Two atoms in a one-dimensional trap with a point barrier

Atoms A and B of masses 4 and 1 move on a continuous line, each in a harmonic trap with ħ = ω = 1, at whose centre sits a fixed point barrier C. Pairs repel by gδ(x − x′), with g(AB) = 10, g(AC) = 1 and g(BC) = 2. E is the second level of odd parity.

Bounds are rounded outwards (lower ones down, upper ones up). Gaps come from the printed numbers.

In mass-scaled coordinates this is a plane oscillator, where a pair of reduced mass μ makes a δ line of strength γ = g√μ: 10√(4/5) = 8.9443 for AB, 1√4 = 2.0000 for AC and 2√1 = 2.0000 for BC. Each ordering fills a wedge of angle φ, with cos²φ = (4/5) × 4/4² = 1/5 (63.435°) for BAC, cos²φ = (4/5) × 1/1² = 4/5 (26.565°) for ABC and φ = 90° for ACB. Free levels are 2, 2, 4, 4, 4, 4, 6, 6, …, and hard cores on all three pairs give 1 + 180°/63.435° in BAC, so 2 ≤ E ≤ 3.838.

In the free states with (1, 0) and (0, 1) quanta along and across AB, √π V = 8.9443 × [[1, 0], [0, 0]] + 2.0000 × [[1/5, 2/5], [2/5, 4/5]] + 2.0000 × [[4/5, −2/5], [−2/5, 1/5]] ≈ [[10.944, 0], [0, 2.000]], with eigenvalues 2.000 and 10.944, so first order estimates 2 + 10.944/√π = 8.174, beyond even the hard-core value.

Weinstein weakens each line by letting it act on only n Hermite modes. With G their free resolvent, each negative eigenvalue of 1/γ + G(ε) is a level lifted above ε. Take ε = 3.31 and the mode x exp(−x²/2), which leaves 1.81 for the motion across. On one line G = Γ(−0.655)/2Γ(−0.155) = 0.2737. Between lines whose directions differ by θ, √π G = Σⱼ C(2j, j) 4⁻ʲ cos²ʲ⁻¹θ (cos²θ − 2j sin²θ)/(2j + 2 − ε):
AB and AC, θ = 63.435°: √(1/5) × [−1/1.31 − (7/10)/0.69 − (9/40)/2.69 − (23/400)/4.69 − (217/16000)/6.69 + …], so the whole series gives G = −0.4734
AB and BC, θ = 26.565°: √(4/5) × [−1/1.31 + (1/5)/0.69 − (2/25)/4.69 − (14/125)/6.69 + …], so G = −0.2882
AC and BC, θ = 180° − 90.000°: G = 0 at a right angle.
On AB, AC and BC, 1/γ + G = [[0.1118 + 0.2737, −0.4734, −0.2882], [−0.4734, 0.5000 + 0.2737, 0], [−0.2882, 0, 0.5000 + 0.2737]], with eigenvalues −0.0076, 0.774 and 1.17. Of two free levels under 3.31, one can stay, so E ≥ 3.31. At 3.36, [[0.436, −0.487, −0.263], [−0.487, 0.824, 0], [−0.263, 0, 0.824]] lifts zero of two, too few.

Rayleigh–Ritz with polynomials in each wedge's polar coordinates gives upper bounds. Gaps are relative to the shift from 2, about 1.41.
n | trial functions | lower | upper | gap | time
1 | hard cores | 3.31 | 3.84 | 38% | 0.12 s
2 | 18 | 3.408 | 3.434 | 1.8% | 0.15 s
4 | 60 | 3.41284 | 3.41332 | 0.034% | 0.21 s
8 | 126 | 3.413231 | 3.413290 | 0.0042% | 0.35 s
16 | 270 | 3.4132804 | 3.4132890 | 0.00061% | 0.90 s
32 | 432 | 3.4132875 | 3.4132890 | 0.00011% | 3.1 s
So 3.4132875 ≤ E ≤ 3.4132890. Eight modes give 2.583 without AB (whose trial ⟨V⟩ is 0.094), 3.155 without AC (whose trial ⟨V⟩ is 0.181) and 3.288 without BC (whose trial ⟨V⟩ is 0.046).

The same methods enclose the other low levels of this symmetry.
level | free | bounds (lower at n = 8) | all cores hard
lowest | 2 | [2.584233, 2.584242] | 1 + 180°/90.000° ≈ 3.000 in ACB
third | 4 | [4.489800, 4.489805] | 3 + 180°/90.000° ≈ 5.000 in ACB
fourth | 4 | [4.525265, 4.525287] | 1 + 360°/90.000° ≈ 5.000 in ACB
fifth | 4 | [5.35686, 5.35712] | 3 + 180°/63.435° ≈ 5.838 in BAC
sixth | 4 | [5.718462, 5.718464] | 1 + 360°/63.435° ≈ 6.675 in BAC

Scaling all couplings:
g(AB), g(AC), g(BC) | lower at n = 16 | upper
1, 0.1, 0.2 | 2.4719725 | 2.4719732
5, 0.5, 1 | 3.1562262 | 3.1562325
20, 2, 4 | 3.5968797 | 3.5968888
100, 10, 20 | 3.7845580 | 3.7845666